A one-dimensional mixture of two Bose gases and two Fermi gases with contact repulsion

Spinless particles fill an infinite line, with ħ = 1, total density 1 and pair potentials λc δ(x − x′). We bound the ground-state energy per particle, E, at λ = 0.02, 0.2, 1 and 5.

Species | Density | Mass | c with A | c with B | c with C | c with D
A (boson) | 0.1 | 1 | 6 | 1 | 3 | 1
B (boson) | 0.1 | 0.5 | 1 | 8 | 5 | 0
C (fermion) | 0.2 | 1.25 | 3 | 5 | – | 2
D (fermion) | 0.6 | 4 | 1 | 0 | 2 | –

Bounds on E and e(γ) are rounded outwards (lower ones down, upper ones up). Gaps come from the printed numbers.

A Lieb–Liniger gas of density n, inverse mass μ and coupling g has the energy density μn³e(γ)/2, with γ = g/(μn). Here e rises from γ at weak coupling to π²/3, and is enclosed from its integral equation, at the unrounded γ. The lowest state of any symmetry is bosonic, so this is a lower bound for any set of species that share μ and g. Split H into such pieces, where the μ's of those that hold a species add to at most its 1/mass, and the g's of those that hold a pair to at most its λc. The pieces' energies add to a lower bound. Like fermions never meet, so their coupling counts as ∞.

λ | Piece | n | μ | g | γ | e(γ) ≥ | Energy
0.02 | ABC | 0.4 | 0.022 | 0.02 | 2.27 | 1.1412 | 0.00080
0.02 | ACD | 0.9 | 0.0042 | 0.02 | 5.29 | 1.8155 | 0.00278
0.02 | AC | 0.3 | 0.013 | 0.02 | 5.13 | 1.7897 | 0.00031
0.02 | BC | 0.3 | 0.05 | 0.08 | 5.33 | 1.8220 | 0.00123
0.02 | CD | 0.8 | 0.0029 | 0.02 | 8.62 | 2.2027 | 0.00164
0.02 | A | 0.1 | 0.9608 | 0.06 | 0.624 | 0.43997 | 0.00021
0.02 | B | 0.1 | 1.928 | 0.06 | 0.311 | 0.24375 | 0.00023
0.02 | C | 0.2 | 0.7079 | ∞ | ∞ | 3.2898 | 0.00932
0.02 | D | 0.6 | 0.2429 | ∞ | ∞ | 3.2898 | 0.08630
So E ≥ 0.1028.
0.2 | ABC | 0.4 | 0.19 | 0.2 | 2.63 | 1.250 | 0.0076
0.2 | ACD | 0.9 | 0.042 | 0.2 | 5.29 | 1.815 | 0.0278
0.2 | AC | 0.3 | 0.1 | 0.2 | 6.67 | 2.003 | 0.0027
0.2 | BC | 0.3 | 0.44 | 0.8 | 6.06 | 1.926 | 0.0114
0.2 | CD | 0.8 | 0.028 | 0.2 | 8.93 | 2.228 | 0.0160
0.2 | A | 0.1 | 0.668 | 0.6 | 8.98 | 2.233 | 0.0007
0.2 | B | 0.1 | 1.37 | 0.6 | 4.38 | 1.659 | 0.0011
0.2 | D | 0.6 | 0.18 | ∞ | ∞ | 3.289 | 0.0639
So E ≥ 0.131.
1 | ABC | 0.4 | 0.34 | 1 | 7.35 | 2.081 | 0.0226
1 | ACD | 0.9 | 0.15 | 1 | 7.41 | 2.086 | 0.1141
1 | AC | 0.3 | 0.043 | 1 | 77.5 | 3.126 | 0.0018
1 | BC | 0.3 | 0.17 | 3.7 | 72.5 | 3.115 | 0.0071
1 | CD | 0.8 | 0.097 | 1 | 12.9 | 2.480 | 0.0616
1 | A | 0.1 | 0.467 | 3 | 64.2 | 3.094 | 0.0007
1 | B | 0.1 | 1.49 | 3.3 | 22.1 | 2.771 | 0.0021
1 | D | 0.6 | 0.003 | ∞ | ∞ | 3.289 | 0.0011
So E ≥ 0.211. Unused coupling: BC 0.3.
5 | ABC | 0.4 | 0.55 | 4.66 | 21.2 | 2.751 | 0.0484
5 | ACD | 0.9 | 0.249 | 5 | 22.3 | 2.774 | 0.2518
5 | AB | 0.2 | 0.201 | 0.34 | 8.46 | 2.188 | 0.0018
5 | CD | 0.8 | 0.001 | 5 | 6250 | 3.287 | 0.0008
5 | B | 0.1 | 1.249 | 35 | 280 | 3.243 | 0.0020
So E ≥ 0.304. Unused coupling: AA 20, AC 5.34, BC 20.34.

From above, a group of species shares one Lieb–Liniger wavefunction, with μ averaged over its particles and g over its pairs. Groups that overlap are independent, and add the mean field λc n n′ for each two of their species. Separate domains divide the line; n is then the density inside one, and its energy is weighted by its share.

λ | Group | Domain (share) | n | μ | g | γ | e(γ) ≤ | Energy
0.02 | A | 1 (1) | 0.1 | 1 | 0.12 | 1.20 | 0.7334 | 0.00037
0.02 | B | 1 (1) | 0.1 | 2 | 0.16 | 0.800 | 0.5372 | 0.00054
0.02 | C | 1 (1) | 0.2 | 0.8 | ∞ | ∞ | 3.290 | 0.01053
0.02 | D | 1 (1) | 0.6 | 0.25 | ∞ | ∞ | 3.290 | 0.08883
Mean field adds 0.00940, so E ≤ 0.1097.
0.2 | A | 1 (1) | 0.1 | 1 | 1.2 | 12.0 | 2.435 | 0.0012
0.2 | B | 1 (1) | 0.1 | 2 | 1.6 | 8.00 | 2.147 | 0.0021
0.2 | C | 1 (1) | 0.2 | 0.8 | ∞ | ∞ | 3.290 | 0.0105
0.2 | D | 1 (1) | 0.6 | 0.25 | ∞ | ∞ | 3.290 | 0.0888
Mean field adds 0.0940, so E ≤ 0.197.
1 | A | 1 (0.69) | 10/69 | 1 | 6 | 41.4 | 2.995 | 0.0031
1 | B | 1 (0.69) | 10/69 | 2 | 8 | 27.6 | 2.863 | 0.0060
1 | D | 1 (0.69) | 20/23 | 0.25 | ∞ | ∞ | 3.290 | 0.1866
1 | C | 2 (0.31) | 20/31 | 0.8 | ∞ | ∞ | 3.290 | 0.1096
Mean field adds 0.1014, so E ≤ 0.407.
5 | A | 1 (0.14) | 5/7 | 1 | 30 | 42.0 | 2.999 | 0.0765
5 | B | 2 (0.58) | 5/29 | 2 | 40 | 116 | 3.180 | 0.0095
5 | D | 2 (0.58) | 30/29 | 0.25 | ∞ | ∞ | 3.290 | 0.2641
5 | C | 3 (0.28) | 5/7 | 0.8 | ∞ | ∞ | 3.290 | 0.1343
So E ≤ 0.485.

Method | λ = 0.02 | λ = 0.2 | λ = 1 | λ = 5
E ≥, pieces of one species (0.04 s per λ) | 0.1002 | 0.102 | 0.103 | 0.104
E ≥, pieces of up to two species (0.09 s) | 0.1023 | 0.126 | 0.182 | 0.230
E ≥, pieces of up to three species (0.1 s) | 0.1028 | 0.131 | 0.211 | 0.304
E ≥, pieces of up to four species (0.1 s) | 0.1028 | 0.131 | 0.211 | 0.304
E ≤, all independent | 0.1097 | 0.197 | 0.574 | 2.455
E ≤, one group | 1.0035 | 1.004 | 1.004 | 1.004
E ≤, all apart | 0.3768 | 0.535 | 0.700 | 0.784
E ≤, best grouping | 0.1097 | 0.197 | 0.407 | 0.485
best gap/upper bound | 6.3% | 34% | 48% | 37%